An electron and a repulsive charge in a hard sphere with a field gradient and a magnetic field

In atomic units and without spin, H = ½(p + A)² + 1/r − 10(2z² − x² − y²), with A = 4(−y, x, 0), in the continuum ball r < 1, with ψ = 0 at its wall. Enclose E, the lowest level with L_z = −2 and even parity in z. Levels are counted within that sector.

Bounds are rounded outwards (lower ones and floors down, upper ones up). Gaps come from the printed numbers.

Split off U = −10(2z² − x² − y²) + 8(x² + y²), which is at least −20 in the ball. The rest, including 4L_z, separates, and local energies bound its first levels:
level | orbital | at least | with U = −20
1 | 3d | 10.23 | −9.77
2 | 5g | 26.91 | 6.91
3 | 4d | 35.38 | 15.38
4 | 7i | 48.60 | 28.60

Try f = r²(1 − r)Y(2, −2), where Y(ℓ, m) are normalized spherical harmonics with Condon–Shortley signs.
  (2z² − x² − y²)Y(2, −2) = r²[−(4/7)Y(2, −2) + (2√3/7)Y(4, −2)], and ⟨r²⟩ = 28/55.
  (x² + y²)Y(2, −2) = r²[(6/7)Y(2, −2) − (2√3/21)Y(4, −2)], and ⟨r²⟩ = 28/55.
With ⟨½p²⟩ = 18 and ⟨1/r⟩ = 3/2, E ≤ 18 + 1.5 − 8 + 32/11 + 192/55 ≤ 17.90, and the variance is 175.2. Temple's bound E ≥ ⟨H⟩ − variance/(ρ − ⟨H⟩) needs a floor ρ under level 2 but above ⟨H⟩, and 6.91 is too low.

To raise it, replace U by sU − 20(1 − s), so that every level rises with s. A floor ρ for one level then stays valid at larger s. There, each negative root of (H − ρ)v = μ(H − ρ)²v in a basis gives a floor ρ + 1/μ for one of the levels below (Lehmann). With 56 polynomials, and each s chosen beforehand from their Ritz values:
s | floor used | new floors, from level 1 | seconds, given the matrices
0.5 | 28.60 for level 4 | 2.83, 17.45, 27.78 | 0.003
0.95 | 27.78 for level 3 | 13.80, 26.68 | 0.002
With ρ = 26.68 as the floor for level 2, the single function f gives E ≥ 17.900 − 175.2/8.78 ≥ −3. Four orthogonal functions, each normalized, do better:
function | row of H | row of H² | coefficient
r²(1 − r)Y(2, −2) | 17.9000, 8.4678, −3.3971, 0 | 495.558, 956.416, −199.072, −102.149 | 50
r²(1 − r)(r − 7/10)Y(2, −2) | 8.4678, 47.6971, −2.1074, −2.6048 | 956.416, 4091.228, −265.746, −460.740 | −12
r⁴(1 − r)Y(4, −2) | −3.3971, −2.1074, 33.9980, 17.7562 | −199.072, −265.746, 2073.673, 4249.501 | 8
r⁴(1 − r)(r − 11/14)Y(4, −2) | 0, −2.6048, 17.7562, 84.5096 | −102.149, −460.740, 4249.501, 15622.617 | −2
That mixture has ⟨H⟩ ≈ 40964.6448/2712 ≈ 15.1050, ⟨H²⟩ ≈ 629634.052/2712 ≈ 232.166 and variance 4.00, so 14.75 ≤ E ≤ 15.11.

Lehmann's lower bound is Temple's for the best mixture. Here it and Ritz's upper bound use polynomials in r, x, y and z that vanish at the wall, and Δ ≈ 12.7 is the distance to level 2.
degree | functions | Lehmann from 26.68 | Ritz | gap/Δ | seconds, given the matrices
3 | 1 | −3 | 18 | 1.7 | 0.003
4 | 2 | 14.6 | 15.7 | 0.087 | 0.003
5 | 4 | 14.67 | 15.26 | 0.046 | 0.003
6 | 6 | 14.972 | 15.032 | 0.0047 | 0.003
7 | 9 | 14.981 | 15.013 | 0.0025 | 0.003
9 | 16 | 15.0003 | 15.0020 | 1.3e-4 | 0.003
11 | 25 | 15.001758 | 15.001776 | 1.4e-6 | 0.003
13 | 36 | 15.001774579 | 15.001774664 | 6.7e-9 | 0.004
The first floor, 6.91, is below E itself.

The best function has ⟨2z² − x² − y²⟩ ≈ −0.122 (f has −0.291) and ⟨x² + y²⟩ ≈ 0.325 (f has 0.436), and its largest weights are 0.9515 on Y(2, −2), 0.0476 on Y(4, −2), 8.8e-4 on Y(6, −2) and 7.3e-6 on Y(8, −2) (uncertified).

Scaling the applied fields:
factor | steps in s | level 2's floor before | after | lower | upper
0.1 | 1 | 32.11 | 34.02 | 17.7152 | 17.7153
0.3 | 1 | 26.51 | 32.36 | 16.8277 | 16.8278
0.7 | 2 | 15.31 | 29.49 | 15.5828 | 15.5829
1 | 2 | 6.91 | 26.68 | 15.0017 | 15.0018
1.3 | 3 | −1.49 | 26.21 | 14.5885 | 14.5886